Classical Heisenberg spins on the rhombohedral lattice of chains, with J₁, J₂, J₃ and J₄

The infinite rhombohedral lattice of chains consists of the integer points (x, y, z) with x − y ≡ z mod 3, with metric R² = 10x² + 10xy + 10y² + z². Each site has a classical unit vector S in three dimensions, and H = Σ J Sᵢ·Sⱼ, counting each pair once, with couplings labelled by symmetry class.

class | R² | example | pairs per site
1 | 9 | (0,0,0) to (0,0,3) | 1
2 | 11 | (0,0,0) to (1,0,1) | 3
3 | 14 | (0,0,0) to (0,1,2) | 3
4 | 26 | (0,0,0) to (1,0,4) | 3

Bound the ground-state energy per site, E₀, for (J₁, J₂, J₃, J₄) = (12, 3, 10, −5), (−5, −2, 3, 1), (12, −11, −6, −6) and (4, 2, 3, 2).

Decimal bounds are rounded outwards (lower ones down, upper ones up). The field that saturates the spins is rounded up, and gaps come from the printed bounds.

The Luttinger–Tisza method relaxes |S| = 1 on every site to ⟨|S|²⟩ = 1 on average. The energy is then a quadratic form in Fourier modes, so E₀ ≥ min λ(k), where λ is Λ = ½ Σ J e^(ik·r), summed over the separations r. Here k·r = ux + vy + wz.
Λ = J₁ cos 3w + J₂(cos(u+w) + cos(u−v−w) + cos(v−w)) + J₃(cos(u−2w) + cos(u−v+2w) + cos(v+2w)) + J₄(cos(u+4w) + cos(u−v−4w) + cos(v−4w))

Symmetric points of the zone give:
k₁ = (0°, 0°, 0°): J₁ + 3J₂ + 3J₃ + 3J₄
k₂ = (180°, 0°, 0°): J₁ − J₂ − J₃ − J₄
k₃ = (−60°, 60°, 60°): J₂ − J₁ − J₃ − J₄
k₄ = (120°, −120°, 60°): 3J₃ + 3J₄ − J₁ − 3J₂

For (12, 3, 10, −5), in terms of each class's mean C = ⟨Sᵢ·Sⱼ⟩, the energy per site is E = 12C₁ + 9C₂ + 30C₃ − 15C₄ ≥ −66. A squared sum of the spins a, b, c, … of a cluster is never negative, and averaging it over the cluster's symmetry images constrains these means. Brackets give the classes of its pairs. Elaborate squares can do better than simple ones, but are listed only where they match the best bound from λ.
On the tetrahedron a (0,1,−1), b (0,0,0), c (1,0,1), d (0,0,3) [bd in class 1; ab, bc in 2; ac, cd in 3; ad in 4], L₁ = ⟨|b + c + 2d − a|²⟩ = 7 + 4C₁ + 2C₃ − 4C₄ ≥ 0.
On the tetrahedron a (0,0,0), b (1,0,1), c (0,1,2), d (0,0,3) [ad in 1; ab, bc, cd in 2; ac, bd in 3], ⟨|a + b + c + d|²⟩ = 4 + 2C₁ + 6C₂ + 4C₃, so L₂ = 2 + C₁ + 3C₂ + 2C₃ ≥ 0. So E + 189/4 = (9/4)L₁ + 3L₂ + (39/2)(1 + C₃) + 6(1 − C₄) ≥ 0.
In floating point, λ = 36, 4, −14, −6 at the symmetric points. The least found is −45.9965, at k = (240°, 120°, 34.2°). A grid of N steps along each reciprocal period misses at most B(2π/N)²/8, where B sums bounds on Λ's second derivatives in those phases. With B = 137, the grids N = 8, 64, 8192 (refined only where needed, in interval arithmetic) have the least λ = −45, −45.9379, −45.9965, and so prove E₀ ≥ −55.6, −46.11, −45.9966.
Coplanar spins at azimuth k·r on the site at r, with k = (−120°, 120°, 34.2°), all at polar angle 90° (as whenever none is given), have C = (−0.218143, 0.073238, −0.989272, 0.957319) and E ≤ −45.9965. So −45.9966 ≤ E₀ ≤ −45.9965. Relative to the size of the upper bound, the gaps were 43% (bonds), 2.7% (squares) and 0.00022% (Luttinger–Tisza, all from the grid and rounding). The lower bound used only ⟨|S|²⟩ = 1, so it holds for every mode. The uniform mode has eigenvalue 36, so at magnetization M, E ≥ −45.9966 + 81.9966M², and a field h ≥ 164.00, which adds −hM, saturates the spins.

For (−5, −2, 3, 1), E = −5C₁ − 6C₂ + 9C₃ + 3C₄ ≥ −23.
On a (0,1,−1), b (0,0,0), c (1,0,1), d (0,1,2), e (0,0,3) [ad, be in 1; ab, bc, cd, de in 2; ac, bd, ce in 3; ae in 4], L₃ = ⟨|a − b + c − d + e|²⟩ = 5 − 4C₁ − 8C₂ + 6C₃ + 2C₄ ≥ 0.
On (0,0,0), (1,0,1), (0,1,2) [ab, bc in 2; ac in 3], L₄ = ⟨|a + b + c|²⟩ = 3 + 4C₂ + 2C₃ ≥ 0.
On (1,0,−2), (0,0,0), (0,1,2) [ab, bc in 3; ac in 4], L₅ = ⟨|a + b + c|²⟩ = 3 + 4C₃ + 2C₄ ≥ 0. So E + 9 = L₃ + (1/2)L₄ + (1/2)L₅ + (1 − C₁) ≥ 0.
Here λ = 1, −7, −1, 23 at the symmetric points. The least found is −8.6895, at k = (240°, 120°, 8°). With B = 43, the grids N = 8, 64, 8192 have the least λ = −7.9497, −8.6873, −8.68945, and so prove E₀ ≥ −11.3, −8.740, −8.6895.
Coplanar spins with k = (−120°, 120°, 8°) have C = (0.91355, −0.37461, −0.71934, 0.03490) and E ≤ −8.6894. So −8.6895 ≤ E₀ ≤ −8.6894. The gaps were 165% (bonds), 3.6% (squares) and 0.0012% (Luttinger–Tisza, all from the grid and rounding).

For (12, −11, −6, −6), E = 12C₁ − 33C₂ − 18C₃ − 18C₄ ≥ −81.
On (0,0,−3), (0,0,0), (1,0,1) [ab in 1; bc in 2; ac in 4], ⟨|a + b − 2c|²⟩ = 6 + 2C₁ − 4C₂ − 4C₄, so L₆ = 3 + C₁ − 2C₂ − 2C₄ ≥ 0.
On (0,0,0), (1,0,1), (0,0,3) [ac in 1; ab in 2; bc in 3], ⟨|a − 2b + c|²⟩ = 6 + 2C₁ − 4C₂ − 4C₃, so L₇ = 3 + C₁ − 2C₂ − 2C₃ ≥ 0. So E + 57 = 9L₆ + 3L₇ + 9(1 − C₂) + 12(1 − C₃) ≥ 0.
Here λ = −57, 35, −11, −15 at the symmetric points. The least found is −57, at k₁.
Collinear spins with k = (0°, 0°, 0°) have C = (1, 1, 1, 1) and E = −57. So E₀ = −57. The gaps were 42% (bonds) and 0 (squares).

For (4, 2, 3, 2), E = 4C₁ + 6C₂ + 9C₃ + 6C₄ ≥ −25.
On the sites of L₃, L₈ = ⟨|2a + b + c + d + 2e|²⟩ = 11 + 8C₁ + 12C₂ + 10C₃ + 8C₄ ≥ 0. So E + 17/2 = L₅ + (1/2)L₈ ≥ 0.
Here λ = 25, −3, −7, 5 at the symmetric points. A numerical search suggests the line k = (0, 0, q). Along it, with t = cos q, λ = 48t⁴ + 16t³ − 30t² − 6t − 3, which is least at t = 1/2. The least found is −17/2, at k = (0°, 0°, 60°).
Coplanar spins with k = (0°, 0°, 60°) have C = (−1, 1/2, −1/2, −1/2) and E = −17/2. So E₀ = −17/2. The gaps were 194% (bonds) and 0 (squares).